When does a Dirac level dive? Critical couplings of the well 1/(1 + r²) in two dimensions

In the continuum in two dimensions (ħ = c = 1, unit mass), the radial Dirac equations are G′ + κG/r = (1 + E − V)F and F′ − κF/r = (1 − E + V)G. Here V = −ζf, with f = 1/(1 + r²). For κ = −1/2, 1/2 and −3/2, bound the ζ at which the lowest level reaches the lower continuum, E = −1. Errors are relative to that ζ.

Bounds are rounded outwards (lower ones down, upper ones up). Errors come from the printed numbers.

At E = −1, eliminating F leaves the form ∫[(G′ + κG/r)²/(ζf) + (2 − ζf)G²] dr, which is positive until the level dives. Completing the square with any y(r) gives ζ ≥ inf L, where L = (2 + y′ − 2κy/r)/((1 + y²)f). Setting the form to zero for a trial G, with averages in G², gives ζ ≤ (1 + √(1 + PK))/P, with P = ⟨f⟩ and K = ⟨(G′/G + κ/r)²/f⟩. From a simple start, and with coefficients from convex optimization, each step adds the term that does best and can be rounded and proved in interval arithmetic, with near ties going to the shorter formula. A few of the others, picked by rank, are compared with it, using unrounded and uncertified optima. The tables give L at a few radii, the lower bound's error, and the time to round and prove it. Errors are measured from the middle of a validated node count's interval.

Take κ = −1/2.
1. With y = 0.4, L = (2 + 0.4/r)/(1.16f) ≥ 2.99, tightest at r ≈ 0.43.
2. Adding r/√(4 + r²) removes 92% of the error. That gain would be 94% as large with e^(−0.5r) and 44% with r/(0.04 + r²). The constant drops out. With y = 2r/√(4 + r²), y′ + y/r = 2(8 + r²)/(4 + r²)^(3/2) and L ≥ 3.922, tightest at r ≈ 0.62.
3. Adding r/(4 + r²) removes 89% of the error. That gain would be 70% as large with r/√(1 + r²) and under 1% with √r. With y = 4r/√(4 + r²) − 4.017r/(4 + r²), y′ + y/r = 4(8 + r²)/(4 + r²)^(3/2) − 32.136/(4 + r²)² and L ≥ 3.9915, tightest at r ≈ 0 and 0.92.
4. Adding r/√(1 + r²) removes 54% of the error. That gain would be 93% as large with r/(1 + r²) and 23% with r/(0.02 + r). With y = 4.4r/√(4 + r²) − 5.4r/(4 + r²) + 0.15r/√(1 + r²), y′ + y/r = 4.4(8 + r²)/(4 + r²)^(3/2) − 43.2/(4 + r²)² + 0.15(2 + r²)/(1 + r²)^(3/2) and L ≥ 3.9961, tightest at r ≈ 0.46.
A node count gives 3.99999 < ζ < 4.00001.
step | L(0.06) | L(0.24) | L(0.51) | L(0.94) | L(2) | error | time
1 | 7.50 | 3.34 | 3.02 | 3.94 | 9.48 | 25% | 5 ms
2 | 3.998 | 3.975 | 3.928 | 3.984 | 5.101 | 2.0% | 20 ms
3 | 3.9916 | 3.9933 | 3.9951 | 3.9917 | 4.182 | 0.21% | 40 ms
4 | 3.9998 | 3.9978 | 3.9963 | 3.9980 | 4.0706 | 0.098% | 90 ms
G = √r e^(−1.6r) has P ≈ 0.732603 and K = ⟨1.6²/f⟩ = 4.06, so ζ ≤ 4.087 (2.2%).

Take κ = 1/2.
1. With y = −0.4, L = (2 + 0.4/r)/(1.16f) ≥ 2.99, tightest at r ≈ 0.43.
2. Adding 1/√r removes 91% of the error. That gain would be 96% as large with 1/(0.2 + r). With y = 1.6 − 1.47/√r, y′ − y/r = −1.6/r + 2.205/r^(3/2) and L ≥ 5.03, tightest at r ≈ 0.23 and 0.80.
3. Adding r e^(−r) removes 63% of the error. That gain would be 95% as large with r/(1 + r²). With y = 3.05 − 1.98/√r − 2.28r e^(−r), y′ − y/r = −3.05/r + 2.97/r^(3/2) + 2.28r e^(−r) and L ≥ 5.16, tightest at r ≈ 0.14 and 0.69.
A node count gives 5.2360 < ζ < 5.2361.
step | L(0.07) | L(0.26) | L(0.56) | L(1) | L(2) | error | time
1 | 6.68 | 3.26 | 3.07 | 4.14 | 9.48 | 43% | 4 ms
2 | 5.93 | 5.03 | 5.11 | 5.12 | 7.53 | 3.9% | 40 ms
3 | 5.433 | 5.260 | 5.191 | 5.237 | 5.183 | 1.5% | 70 ms
G = r^(3/2) e^(−2.3r) has P ≈ 0.603212 and K = ⟨(2/r − 2.3)²/f⟩ = 6.29, so ζ ≤ 5.288 (0.99%). G = r² e^(−3.1r) has P ≈ 0.628213 and K = ⟨(2.5/r − 3.1)²/f⟩ = 8227/1200 ≈ 6.85583, so ζ ≤ 5.259 (0.44%).

Take κ = −3/2.
1. With y = 0.7, L = (2 + 2.1/r)/(1.49f) ≥ 4.99, tightest at r ≈ 0.66.
2. Adding r/√(4 + r²) removes 88% of the error. That gain would be 97% as large with ln(1 + 0.5r). The constant drops out. With y = 2.05r/√(4 + r²), y′ + 3y/r = 2.05(16 + 3r²)/(4 + r²)^(3/2) and L ≥ 5.88, tightest at r ≈ 0.73.
3. Adding r/(4 + r²) removes 89% of the error. That gain would be 69% as large with r/√(1 + r²). With y = 4.1r/√(4 + r²) − 4.212r/(4 + r²), y′ + 3y/r = 4.1(16 + 3r²)/(4 + r²)^(3/2) − 8.424(8 + r²)/(4 + r²)² and L ≥ 5.987, tightest at r ≈ 0 and 1.0.
A node count gives 5.9999 < ζ < 6.0001.
step | L(0.2) | L(0.41) | L(0.68) | L(1.1) | L(2) | error | time
1 | 8.72 | 5.58 | 4.99 | 5.80 | 10.23 | 17% | 6 ms
2 | 6.06 | 5.97 | 5.89 | 6.02 | 7.31 | 2.0% | 20 ms
3 | 5.991 | 5.995 | 5.994 | 5.989 | 6.232 | 0.22% | 40 ms
G = r^(3/2) e^(−2.6r) has P ≈ 0.650819 and K = ⟨2.6²/f⟩ = 11.76, so ζ ≤ 6.057 (0.95%). G = r² e^(−3.4r) has P ≈ 0.664529 and K = ⟨(0.5/r − 3.4)²/f⟩ = 1799/150 ≈ 11.9933, so ζ ≤ 6.012 (0.20%).

The local and trial bounds alone prove that κ = −1/2 dives before κ = 1/2, and prove that κ = 1/2 dives before κ = −3/2.